Weighted cluster bounds for the Hubbard model on the ruby lattice at n = 7/6

Spin-½ electrons move on an infinite two-dimensional lattice with sites A, B, C, D, E and F in each cell. Each cell's bonds, with the far end's cell offset in brackets, are of two types:
  α: A–B, A–F, B–C, C–D, D–E, E–F
  β: A–C(1,0), F–D(1,0), A–E(0,1), B–D(0,1), E–C(1,−1), F–B(1,−1)
Each site has four bonds.

  H = −Σ_bonds t T_ij + Σ_sites U d_i,

with T_ij = Σ_σ (c†_iσ c_jσ + h.c.), n_i = n_i↑ + n_i↓ and d_i = n_i↑ n_i↓. Here t = 1 and U = 10. There are n = 7/6 electrons per site, or 7 per cell, and e is the ground-state energy per site. How well do clusters of 2 to 8 sites, and stars, bound e from below?

Bounds are rounded outwards (lower ones down, upper ones up), and levels are rounded down unless marked “about”. Unless stated otherwise, gaps and percentages come from the printed numbers.

Single bonds. Sharing each site's terms equally among its bonds writes H − μ Σ n_i, with μ = 10.4, as a sum of two-site operators h.
  α, 6 per cell: h = −T_12 + 2.5(d_1 + d_2) − 2.6(n_1 + n_2). Its covalent and even ionic singlets form [[−5.2, −2], [−2, −2.7]]. With N = 0 to 4 electrons the lowest levels are 0, −3.6, −3.95 − 0.25√89 ≥ −6.3085, −6.3 and −5.4.
  β, 6 per cell: the same h as α.
A cell has ⟨Σ n_i⟩ = 7, so e ≥ [6 × (−6.3085) + 6 × (−6.3085) + 10.4 × 7]/6 ≥ −0.4837.

Stars. Give each site its own terms, with μ = 8, and half of each of its bonds. Its neighbours then enter through a single orbital 2, with hopping ½√(Σt²).
  Σt² = 4 × 1², so h = −T_12 + 10 d_1 − 8 n_1, with lowest levels 0, −4 − √17 ≥ −8.1232, −8.9114, −7 − √2 ≥ −8.4143 and −6 for N = 0 to 4.
So e ≥ [6 × (−8.9114) + 8 × 7]/6 ≥ 0.4219.

Upper bounds come from trial states. Uncorrelated sites, filled at random so as to minimize just the on-site terms, have energy 5/3. A Hartree–Fock state in a doubled cell (local spins up to 0.46, a net spin of 0.03 per site, densities that differ by up to 0.32 on equivalent sites) gives e ≤ 1.0703. Separate strips holding 11/12 of the bonds, in matrix-product states of bond dimension 120, give e ≤ 0.9534. A gap is the distance from a lower bound to 0.9534, relative to the energy 5/3 − 0.9534 ≈ 0.7133 gained over the uncorrelated sites.

Anderson's clusters. Averaging a ground state over the lattice's symmetries keeps its energy and gives equivalent terms equal means. All sites are equivalent. So if a cluster operator h has the same total coefficient, for each type of term, as one cell of H − μ Σ n_i, then 6e − 7μ = ⟨h⟩, which is at least the lowest level λ of h over all sectors of particle number and Sᶻ. Each bound has its own best μ, and a cluster's means refer to a mixture of the lowest states of h with the right density. The table gives the lower bound on e when each total is shared equally, and when the shares are optimized. Sites are named by position, so B10 is site B of cell (1,0).
row | sites | shape | bonds | largest sector | equal weights | optimized | gap | seconds
(a) | A00 B00 D01 | path | 1α 1β | 9 | −0.0673 | −0.0248 | 137% | <0.1
(b) | A00 B00 D01 E01 | 4-ring | 2α 2β | 36 | 0.4916 | 0.4916 | 65% | <0.1
(c) | A00 B00 E01 C10 | triangle, one dangling site | 1α 3β | 36 | 0.0765 | 0.2524 | 98% | 0.1
(d) | A00 B00 D01 E01 C10 | triangle, 4-ring | 2α 4β | 100 | 0.3382 | 0.4926 | 65% | 0.2
(e) | A00 B00 F00 E01 C10 | triangle, two dangling sites | 2α 3β | 100 | 0.4215 | 0.5539 | 56% | 0.2
(f) | A01 F01 E02 B10 C11 D11 | two triangles, 4-ring | 2α 6β | 400 | 0.2799 | 0.4992 | 64% | 0.4
(g) | A00 B00 F00 D01 E01 C10 | triangle, 4-ring, one dangling site | 3α 4β | 400 | 0.4774 | 0.6077 | 48% | 0.9
(h) | A00 B00 F00 D01 E01 C10 D10 | triangle, two 4-rings | 4α 5β | 1225 | 0.5996 | 0.6663 | 40% | 1
(i) | A00 B00 F00 D01 E01 F01 C10 | triangle, 4-ring, two dangling sites | 4α 4β | 1225 | 0.5075 | 0.6538 | 42% | 1
(j) | A01 B01 E01 F01 E02 B10 C11 D11 | two triangles, 4-ring, two dangling sites | 4α 6β | 4900 | 0.5207 | 0.6720 | 39% | 9
With equal weights (d), (e), (f), (g) and (j) each lose to some smaller cluster. Optimized, (g) with 6 sites beats every equal-weight row. At equal size, optimized (e) beats (d) and (g) beats (f) despite having fewer bonds.

Number the sites as listed, from 1. Row (a) has bonds α 12, β 23. Its optimized weights, at μ = 7.98, round to
  h = −6 T_12 − 6 T_23 + 14 d_1 + 32 d_2 + 14 d_3 − 10.85 n_1 − 26.18 n_2 − 10.85 n_3.
With 0, 1, 2, … electrons the lowest levels are about 0.00, −29.95, −47.08, −56.005, −56.012, −48.83, −35.76. The proved minimum gives e ≥ [−56.0121 + 7.98 × 7]/6 ≥ −0.0254. A separate certificate, not shown, has less rounded coefficients, and its own minimum over all particle numbers gives −0.0248.

Row (e) has bonds α 12 13, β 14 15 45. Its optimized weights, at μ = 7.78, round to
  h = −6(T_12 + T_13)/2 − 5.08(T_14 + T_15)/2 − 0.92 T_45 + 36.22 d_1 + 11.73(d_2 + d_3)/2 + 12.05(d_4 + d_5)/2 − 28.38 n_1 − 9.73(n_2 + n_3)/2 − 8.57(n_4 + n_5)/2.
The levels are about 0.00, −29.63, −38.83, −43.54, −47.97, −51.133, −51.138, −50.57, −48.24, −44.29, −33.36. The proved minimum gives e ≥ [−51.1379 + 7.78 × 7]/6 ≥ 0.5536. A separate certificate with less rounded coefficients gives 0.5539.

Row (g) has bonds α 12 13 45, β 15 16 24 56. Its optimized weights, at μ = 7.99, round to
  h = −2.89 T_12 − 2.01 T_13 − 1.1 T_45 − 2.75 T_15 − 1.56 T_16 − 1.13 T_24 − 0.56 T_56 + 26.96 d_1 + 9.79 d_2 + 4.04 d_3 + 5.22 d_4 + 9.82 d_5 + 4.17 d_6 − 21.39 n_1 − 8.06 n_2 − 3.41 n_3 − 4.18 n_4 − 7.8 n_5 − 3.1 n_6.
The levels are about 0.00, −22.82, −33.77, −40.96, −45.41, −49.22, −52.13, −52.283, −52.06, −50.85, −49.08, −44.61, −35.88. The proved minimum gives e ≥ [−52.2834 + 7.99 × 7]/6 ≥ 0.6077.

Row (h) has bonds α 12 13 45 67, β 15 16 24 37 56. In its certificate, at μ = 8.23, h is the sum over rows of the coefficient times the average of the operators.
operators | equal share | mean at equal shares (uncertified) | optimized coefficient, rounded
T_ij on α bonds, total −6:
  T_12, T_13 | 1/2 | 0.75 | −4.27
  T_45, T_67 | 1/2 | 0.88 | −1.73
T_ij on β bonds, total −6:
  T_15, T_16 | 2/5 | 0.51 | −3.81
  T_24, T_37 | 2/5 | 0.67 | −1.48
  T_56 | 1/5 | 0.78 | −0.71
d_i, total 60:
  d_1 | 1/7 | 0.18 | 23.04
  d_2, d_3 | 2/7 | 0.16 | 13.7
  d_4, d_7 | 2/7 | 0.19 | 7.28
  d_5, d_6 | 2/7 | 0.28 | 15.98
n_i, total −49.38:
  n_1 | 1/7 | 1.12 | −18.71
  n_2, n_3 | 2/7 | 1.12 | −11.73
  n_4, n_7 | 2/7 | 1.15 | −6.23
  n_5, n_6 | 2/7 | 1.24 | −12.71
The levels are about 0.00, −19.93, −29.47, −35.58, −41.48, −46.68, −50.12, −53.30, −53.613, −53.608, −53.37, −51.81, −49.42, −45.85, −38.76. The proved minimum gives e ≥ [−53.6127 + 8.23 × 7]/6 ≥ 0.6662. A separate certificate with less rounded coefficients gives 0.6663. Equal weights let ⟨T_56⟩ exceed ⟨T_15⟩ by 0.27, and the optimum brings both to about 0.56.

Reweighting (h) gains 0.0667, or 19% of its gap at equal weights. By the unrounded bounds of separate runs, reweighting only T_ij gives 20% of that gain, only d_i gives 15% and only n_i gives 10%. Reweighting all but T_ij gives 29%, all but d_i gives 31% and all but n_i gives 38%.

The gap 0.2871 of (h) splits among the terms of H by the difference of their uncertified means:
term | coefficient per site | mean in the bound | in the best trial state | part of the gap
T_ij on α bonds | −1 | 0.7855 | 0.4666 | 0.319
T_ij on β bonds | −1 | 0.5595 | 0.4831 | 0.076
d_i | 10 | 0.2011 | 0.1903 | −0.108

Result: 0.6720 ≤ e ≤ 0.9534, a gap of 39%. The lower bound comes from row (j), by a separate certificate that is not shown. The best mean-field energy found, 1.0703, is too high by 0.1169 to 0.3983.